Ternary alloy on the bcc lattice: how to share the energy among clusters

The infinite bcc lattice consists of the integer points (x, y, z) with all three coordinates even or all odd, with metric R² = x² + y² + z². Each site holds an atom X, Y or Z. An X or Y has the energy −μ, and a pair of them has V, labelled by its symmetry class and species. Z has no energy.

class | R² | example | pairs per site
1 | 3 | (0,0,0) to (1,1,1) | 4
2 | 4 | (0,0,0) to (2,0,0) | 3

Bound the ground-state energy per site, E₀, for (V₁_XX, V₁_YY, V₁_XY, V₂_XX, V₂_YY, V₂_XY, μ_X, μ_Y) = (3, 3, 1, 2, −2, 1, 16, 3), (3, 1, 3, −1, −1, −2, 11, 6) and (4, −4, −4, −1, 1, 1, 9, 7).

With θ and P the fractions of sites and of ordered pairs that hold those species, the energy per site is E = 4V₁_XX P₁_XX + 4V₁_YY P₁_YY + 8V₁_XY P₁_XY + 3V₂_XX P₂_XX + 3V₂_YY P₂_YY + 6V₂_XY P₂_XY − μ_X θ_X − μ_Y θ_Y. If a cluster's energy ε averages to E over its symmetry images, then E₀ ≥ min ε. Equal shares divide each coefficient by the number of such terms in the cluster. Optimized shares, from a linear program, move weight between terms that are congruent under the lattice's symmetries. Consistent marginals also allow differences of congruent products that are not in H, which average to zero too. Every bound is checked exactly on all states. The clusters need not be nested, and a site's letter also stands for its value.

sites | cluster | terms in θ_X, θ_Y, P₁_XX, P₁_YY, P₁_XY, P₂_XX, P₂_YY, P₂_XY | states up to symmetry
4 | a (0,0,0), b (2,0,0), c (1,−1,1), d (1,1,1) | 4, 4, 4, 4, 8, 2, 2, 4 | 21
6 | a (1,1,−1), b (0,0,0), c (2,0,0), d (0,2,0), e (2,2,0), f (1,1,1) | 6, 6, 8, 8, 16, 5, 5, 10 | 126
7 | a (0,0,0), b (0,2,0), c (2,2,0), d (1,1,1), e (0,0,2), f (2,0,2), g (2,2,2) | 7, 7, 6, 6, 12, 6, 6, 12 | 276
9 | a (0,0,0), b (2,0,0), c (0,2,0), d (2,2,0), e (1,1,1), f (0,0,2), g (2,0,2), k (0,2,2), l (2,2,2) | 9, 9, 8, 8, 16, 12, 12, 24 | 801

The 4-site cluster can be checked by hand. The table below lists its states up to symmetry, with their sums of the terms in θ_X, θ_Y, P₁_XX, P₁_YY, P₁_XY, P₂_XX, P₂_YY, P₂_XY, and their energies.
For (3, 3, 1, 2, −2, 1, 16, 3), equal shares for (θ_X, θ_Y, P₁_XX, P₁_YY, P₁_XY, P₂_XX, P₂_YY, P₂_XY) are (−4, −3/4, 3, 3, 1, 3, −3, 3/2), which gives ε₁ ≥ −13/2.
For (3, 1, 3, −1, −1, −2, 11, 6), equal shares are (−11/4, −3/2, 3, 1, 3, −3/2, −3/2, −3), which gives ε₂ ≥ −29/4.
For (4, −4, −4, −1, 1, 1, 9, 7), equal shares are (−9/4, −7/4, 4, −4, −4, −3/2, 3/2, 3/2), which gives ε₃ ≥ −24.

abcd | sums of its terms | 4ε₁ | 4ε₂ | 4ε₃
ZZZZ | 0, 0, 0, 0, 0, 0, 0, 0 | 0 | 0 | 0
ZZZX | 1, 0, 0, 0, 0, 0, 0, 0 | −16 | −11 | −9
ZZZY | 0, 1, 0, 0, 0, 0, 0, 0 | −3 | −6 | −7
ZZXX | 2, 0, 0, 0, 0, 1, 0, 0 | −20 | −28 | −24
ZZXY | 1, 1, 0, 0, 0, 0, 0, 1 | −13 | −29 | −10
ZZYY | 0, 2, 0, 0, 0, 0, 1, 0 | −18 | −18 | −8
ZXZX | 2, 0, 1, 0, 0, 0, 0, 0 | −20 | −10 | −2
ZXZY | 1, 1, 0, 0, 1, 0, 0, 0 | −15 | −5 | −32
ZXXX | 3, 0, 2, 0, 0, 1, 0, 0 | −12 | −15 | −1
ZXXY | 2, 1, 1, 0, 1, 0, 0, 1 | −13 | −16 | −19
ZXYY | 1, 2, 0, 0, 2, 0, 1, 0 | −26 | −5 | −49
ZYZY | 0, 2, 0, 1, 0, 0, 0, 0 | 6 | −8 | −30
ZYXX | 2, 1, 0, 0, 2, 1, 0, 0 | −15 | −10 | −63
ZYXY | 1, 2, 0, 1, 1, 0, 0, 1 | 0 | −19 | −49
ZYYY | 0, 3, 0, 2, 0, 0, 1, 0 | 3 | −16 | −47
XXXX | 4, 0, 4, 0, 0, 2, 0, 0 | 8 | −8 | 16
XXXY | 3, 1, 2, 0, 2, 1, 0, 1 | −1 | −9 | −34
XXYY | 2, 2, 0, 0, 4, 1, 1, 0 | −22 | 2 | −96
XYXY | 2, 2, 1, 1, 2, 0, 0, 2 | 6 | −18 | −52
XYYY | 1, 3, 0, 2, 2, 0, 1, 1 | 1 | −15 | −82
YYYY | 0, 4, 0, 4, 0, 0, 2, 0 | 12 | −20 | −80

For (3, 3, 1, 2, −2, 1, 16, 3), take species X where x + y + z ≡ 0 mod 4; species Z for 2; otherwise species Y (4-site cell). Its moments (θ_X, θ_Y, P₁_XX, P₁_YY, P₁_XY, P₂_XX, P₂_YY, P₂_XY) are (1/4, 1/2, 0, 0, 1/4, 0, 1/2, 0), so E₀ ≤ −13/2. The table gives a lowest state of each cluster under equal shares, and its lower bounds. Gaps, in brackets, are relative to the ordering energy (a uniformly random configuration’s energy minus this one’s), −19/9 + 13/2 = 79/18. Consistent marginals gain nothing over optimized shares on these clusters. An entry “same” repeats the bound to its left.

sites | lowest state | equal | optimized
4 | ZXYY | −13/2 | same
6 | ZYYYYX | −112/15 (22%) | −13/2
7 | YYYZYYY | −60/7 (47%) | −13/2
9 | YYYYZYYYY | −26/3 (49%) | −13/2

So E₀ = −13/2. On 6 sites equal shares pick ZYYYYX, which, averaged over the cluster's symmetries, gives ⟨aʸfʸ⟩ = 0 but ⟨bʸcʸ⟩ = 1 (aˣ is 1 if a holds X, and otherwise 0), although these are congruent.

For (3, 1, 3, −1, −1, −2, 11, 6), take species Y where x + y + z ≡ 0 mod 4; species X for 2; otherwise species Z (4-site cell). Its moments are (1/4, 1/4, 0, 0, 0, 0, 0, 1/4), so E₀ ≤ −29/4. Gaps, in brackets, are relative to the ordering energy, −29/9 + 29/4 = 145/36. Consistent marginals gain nothing over optimized shares on these clusters.

sites | lowest state | equal | optimized
4 | ZZXY | −29/4 | same
6 | ZXYYXZ | −157/15 (80%) | −29/4
7 | XYXZYXY | −93/7 (150%) | −29/4
9 | XYYXZYXXY | −122/9 (157%) | −29/4

So E₀ = −29/4. On 6 sites equal shares pick ZXYYXZ, which gives ⟨aʸfˣ⟩ = 0 but ⟨bʸcˣ⟩ = 1/2.

For (4, −4, −4, −1, 1, 1, 9, 7), take species Y where x ≡ 0 mod 2; otherwise species X (2-site cell). Its moments are (1/2, 1/2, 0, 0, 1/2, 1/2, 1/2, 0), so E₀ ≤ −24. Gaps, in brackets, are relative to the ordering energy, −74/9 + 24 = 142/9. Consistent marginals gain nothing over optimized shares on these clusters.

sites | lowest state | equal | optimized
4 | XXYY | −24 | same
6 | YXXXXY | −392/15 (14%) | −24
7 | XXXYXXX | −194/7 (24%) | −24
9 | XXXXYXXXX | −250/9 (24%) | −24

So E₀ = −24. On 6 sites equal shares pick YXXXXY, which gives ⟨aˣbʸ⟩ = 0 but ⟨aʸbˣ⟩ = 1.

The linear programs for the two largest clusters took 0.1 s on 7 sites and 0.3 s on 9 sites.